Delsarte–Yudin bounds for 128 particles on the sphere S¹¹ with the Riesz repulsion 1/r^(3/2)

N = 128 classical particles lie on the unit sphere in ℝ¹², and r is the chord between two. The energy E sums 1/r^(3/2) over all 8128 pairs, and E₀ is its minimum.

Bounds are rounded outwards (lower ones down, upper ones up). Gaps come from the printed bounds.

With t = x·y = 1 − r²/2, a pair has f(t) = 1/(2 − 2t)^(3/4). The zonal polynomials of S¹¹ are P₁ = t, P₂ = (12t² − 1)/11, P₃ = (14t³ − 3t)/11, P₄ = (224t⁴ − 84t² + 3)/143, P₅ = (288t⁵ − 160t³ + 15t)/143, … By the addition theorem, each structure factor S_k = 1 + (1/64) Σ_pairs P_k(t) is a sum of squares. For h = Σ c_k P_k,
E = 8192 c₀ − 64 h(1) + Σ_pairs (f − h) + 64 Σ_(k≥1) c_k S_k,
so E₀ ≥ 8192 c₀ − 64 h(1) if h ≤ f and c₁, c₂, … ≥ 0.

Where should h touch f? The uniform moments are ⟨t^j⟩ = 0, 1/12, 0, 1/56, 0, … If S₁ to S_m vanished, a particle's 127 partners would have Σ t^j = 128⟨t^j⟩ − 1 = −1, 29/3, −1, 9/7, −1, … up to j = m. Rule m, the Gauss or Radau quadrature for these sums, puts w partners at each root t of a polynomial. As f's derivatives are nonnegative, its Hermite interpolant there is an h ≤ f. Each has c_k ≥ 0, and proves E₀ ≥ 64 Σ w f. The last column is the rule's own 1 + Σ w P_(m+1)(t), which no real configuration can make negative. All entries are calculated from the unrounded t and w.
m | polynomial | t (w) | f(t) | lower bound | S_(m+1)
1 | 127t + 1 | −0.008 (127) | 0.5911 | 4804 | −11
2 | (t + 1)(189t − 13) | −1 (9.11), 0.069 (117.89) | 0.3536, 0.6272 | 4938 | −10
3 | 345t² + 33t − 26 | −0.326 (54.4), 0.231 (72.6) | 0.4811, 0.7240 | 5038.71 | −0.72
4 | (t + 1)(182t² + 7t − 13) | −1 (0.63), −0.287 (59.35), 0.249 (67.02) | 0.3536, 0.4920, 0.7368 | 5043.83 | 0.65
At m = 5, 266t³ + 462t² + 9t − 33 has a root outside (−1, 1). Rule 4 has S₆ = 2.6, S₇ = 0.23, S₈ = 1.2, S₉ = 0.44, S₁₀ = 1.8, and nothing negative up to k = 18, so by duality those degrees add nothing.

For an explicit h of degree 4, round the nodes to −1, −0.3, −0.3, 0.25, 0.25 (doubled where h is tangent). Calculated unrounded and shown to 6 decimals, f's divided differences are
order 0: 0.353553, 0.488394, 0.488394, 0.737788, 0.737788
order 1: 0.192629, 0.281766, 0.453444, 0.737788
order 2: 0.127338, 0.312143, 0.516989
order 3: 0.147844, 0.372447
order 4: 0.179682
h = 0.353553 + 0.192629(t + 1) + 0.127338(t + 1)(t + 0.3) + 0.147844(t + 1)(t + 0.3)² + 0.179682(t + 1)(t + 0.3)²(t − 0.25)
= 0.593647 + 0.445357t + 0.415996t² + 0.390415t³ + 0.179682t⁴
= 0.631522 + 0.529017 P₁ + 0.443096 P₂ + 0.306754 P₃ + 0.114708 P₄.
Here f − h = (t + 1)(t + 0.3)²(t − 0.25)² f⁽⁵⁾(ξ)/120 ≥ 0, h(1) = 2.025097 and E₀ ≥ 5043.8.

The best of 163 numerical descents has, numerically, 128 inequivalent sites, with t from −0.98 to 0.430. Its verified energy gives 5043.83 ≤ E₀ ≤ 5048.34. Random positions average 5169.3, so the correlation energy (the amount that the upper bound saves) is 121.0. Relative to the correlation energy, the gap is 202% at degree 1, 91% at 2, 8.0% at 3 and 3.7% at 4.

Of the remaining gap of 4.51, Σ (f − h) supplies 87.5% (all shares are uncertified, and from unrounded values). Here the trial's pairs are assigned to the relaxed optimum's nearest shell in t:
r | partners, relaxed | partners, trial | share of gap
1.226 | 67.0 | 67.53 | 50.6%
1.604 | 59.4 | 59.13 | 34.7%
2.000 | 0.63 | 0.34 | 2.2%
The S_k supply 12.5%. Forbidding P_k at degree 4 adds the last column to the relative gap. A 0 means zero within the solvers' tolerance.
k | c_k | relaxed S_k | trial S_k | share of gap | loss
1 | 0.529 | 0 | 5.0×10⁻⁸ | under 0.1% | 1100%
2 | 0.443 | 0 | 0.00031 | 0.2% | 198%
3 | 0.308 | 0 | 0.0032 | 1.4% | 87%
4 | 0.117 | 0 | 0.066 | 10.9% | 4.2%

No slack term can exceed the gap, so a ground state has every r ≥ 0.28 (by interval bounds on the last f − h; the trial's least is 1.068) and S₁ ≤ 4.51/(64c₁) ≤ 0.14, or |Σx| ≤ 4.3.